Coupled CH₃ and CD₃ tops in dichloro(dimethyl)silane

In dichloro(dimethyl)silane (SMILES C[Si](C)(Cl)Cl), top 1 is a CH₃ on Si and top 2 a CD₃ on Si. Let φᵢ be top i's angle from the potential's minimum, right-handed about the bond that points out to it. With pᵢ = −i∂/∂φᵢ, yᵢ = 1 − cos 3φᵢ and sᵢ = sin 3φᵢ, the model on the torus is, in cm⁻¹,

H = 5.29p₁² + 2.67p₂² − 0.04p₁p₂ + 313y₁ + 313y₂ + 26y₁y₂ − 24s₁s₂.

The potential was fitted to MP2/def2-TZVP energies of relaxed structures (rms error 2 cm⁻¹), and the kinetic terms come from the moments of inertia; the rounded numbers define H. Each pᵢ is conserved modulo 3. Let E(σ₁,σ₂) be the lowest level with pᵢ ≡ σᵢ, and bound E(0,0), E(1,0), E(0,1), E(1,1) and E(1,−1) well enough to order them. All claims are about this model, not about experiment.

Bounds, including derived ones and the separated tops' levels, are rounded outwards (lower ones down, upper ones up), unless marked ≈. The percentage comes from the printed numbers.

First separate the tops, using −0.04p₁p₂ ≥ −0.02(p₁² + p₂²), 26y₁y₂ ≥ 0 and −24s₁s₂ ≥ −12(s₁² + s₂²). Then H ≥ h₁ + h₂, with h₁ = 5.27p₁² + 313y₁ − 12s₁² and h₂ = 2.65p₂² + 313y₂ − 12s₂². Plane waves with a bounded tail give their two lowest levels from below: h₁ has 80.377 and 235.733 for σ = 0, and 80.378 and 235.698 for σ = ±1; h₂ has 57.522 and 170.002 for σ = 0, and 57.522 and 170.002 for σ = ±1. The sum of the two tops' lowest levels bounds a sector's lowest level. The smaller sum with one top excited, β, bounds its next level.

sector | separable bound | β
(0,0) | 137.899 | 250.379
(1,0) | 137.9 | 250.38
(0,1) | 137.899 | 250.379
(1,1) | 137.9 | 250.38
(1,−1) | 137.9 | 250.38

Against the upper bound E(0,0) ≤ 143.295646 found below, this is 5.40 too low (3.8% of E(0,0), in 400 ms), whereas the product state closest to the last Ritz vector below gives E(0,0) ≤ 143.361, 0.065 higher. Switching on one coupling at a time (uncertified), −0.04p₁p₂ moves the level by −0.00048 and leaves a slack of 0.37; 26y₁y₂ moves the level by 0.35 and leaves a slack of 0.35; −24s₁s₂ moves the level by −0.077 and leaves a slack of 4.7.

In waves with pᵢ = σᵢ + 3kᵢ, the diagonal is the kinetic energy plus 652, and the elements for a step in (p₁, p₂) are −169.5 for ±(3, 0), −169.5 for ±(0, 3), 12.5 for ±(3, 3) and 0.5 for ±(3, −3). Keep |kᵢ| ≤ M. The Ritz vector's mean and variance, evaluated exactly, go into Temple's inequality with β. In the table it first beats the separable bound at M = 3, where it is 144.105 − 494.50/(250.379 − 144.105) ≈ 139.45 for E(0,0). Differences between sectors are taken before the levels' bounds are rounded.

M | E(0,0) | E(1,0) − E(0,0) | E(0,1) − E(0,0) | E(1,1) − E(1,−1) | time
1 | [−556, 220] | [−880, 779] | [−835, 778] | [−962, 964] | –
2 | [108, 154] | [−48, 46] | [−46, 46] | [−51, 51] | 20 ms
3 | [139.4, 144.2] | [−5.2, 4.8] | [−6, 5] | [−7, 7] | 30 ms
4 | [143.04, 143.34] | [−0.32, 0.30] | [−0.40, 0.32] | [−0.45, 0.45] | 50 ms
5 | [143.286, 143.297] | [−0.011, 0.011] | [−0.017, 0.012] | [−0.019, 0.019] | 70 ms
6 | [143.29545, 143.29567] | [0.00049, 0.00092] | [−0.00041, 0.00024] | [−0.00044, 0.00044] | 100 ms
7 | [143.295643, 143.295646] | [0.0007032, 0.0007086] | [−4.4×10⁻⁶, 4.5×10⁻⁶] | [−7×10⁻⁶, 7×10⁻⁶] | 100 ms
8 | [143.295645, 143.295646] | [0.00070589, 0.00070595] | [1.510×10⁻⁶, 1.588×10⁻⁶] | [−6×10⁻⁸, 6×10⁻⁸] | 200 ms
9 | [143.295645, 143.295646] | [0.00070591, 0.00070593] | [1.5648×10⁻⁶, 1.5653×10⁻⁶] | [−3.4×10⁻¹⁰, 3.4×10⁻¹⁰] | 400 ms
10 | [143.295645, 143.295646] | [0.00070591, 0.00070592] | [1.5651×10⁻⁶, 1.5652×10⁻⁶] | [−4.5×10⁻¹², −1.8×10⁻¹²] | 400 ms
11 | [143.295645, 143.295646] | [0.00070591, 0.00070592] | [1.5651×10⁻⁶, 1.5652×10⁻⁶] | [−3.1556×10⁻¹², −3.1479×10⁻¹²] | 400 ms
12 | [143.295645, 143.295646] | [0.00070591, 0.00070592] | [1.5651×10⁻⁶, 1.5652×10⁻⁶] | [−3.1518×10⁻¹², −3.1517×10⁻¹²] | 700 ms

The sign of E(1,0) − E(0,0) is fixed at M = 6, the sign of E(0,1) − E(0,0) is fixed at M = 8 and the sign of E(1,1) − E(1,−1) is fixed at M = 10. The last row's bounds also put E(1,0) − E(0,1) in [0.00070435, 0.00070436] and E(1,1) − E(1,0) in [1.5651×10⁻⁶, 1.5652×10⁻⁶], so the order in dichloro(dimethyl)silane is E(0,0) < E(0,1) < E(1,0) < E(1,1) < E(1,−1). The splitting E(1,0) − E(0,0) is 21.162 to 21.163 MHz. For independent tops the splittings would add; here the mean of E(1,±1) departs from that by an amount in [1.34×10⁻¹¹, 1.35×10⁻¹¹]. Alone, and uncertified, −0.04p₁p₂ would make E(1,1) − E(1,−1) equal to −2.6×10⁻¹², and −24s₁s₂ to 3.0×10⁻¹⁴.

Gaps and ratios use the printed bounds unless stated. Intermediate decimals and uncertified values are each rounded from full precision. The conclusions use the row M = 12.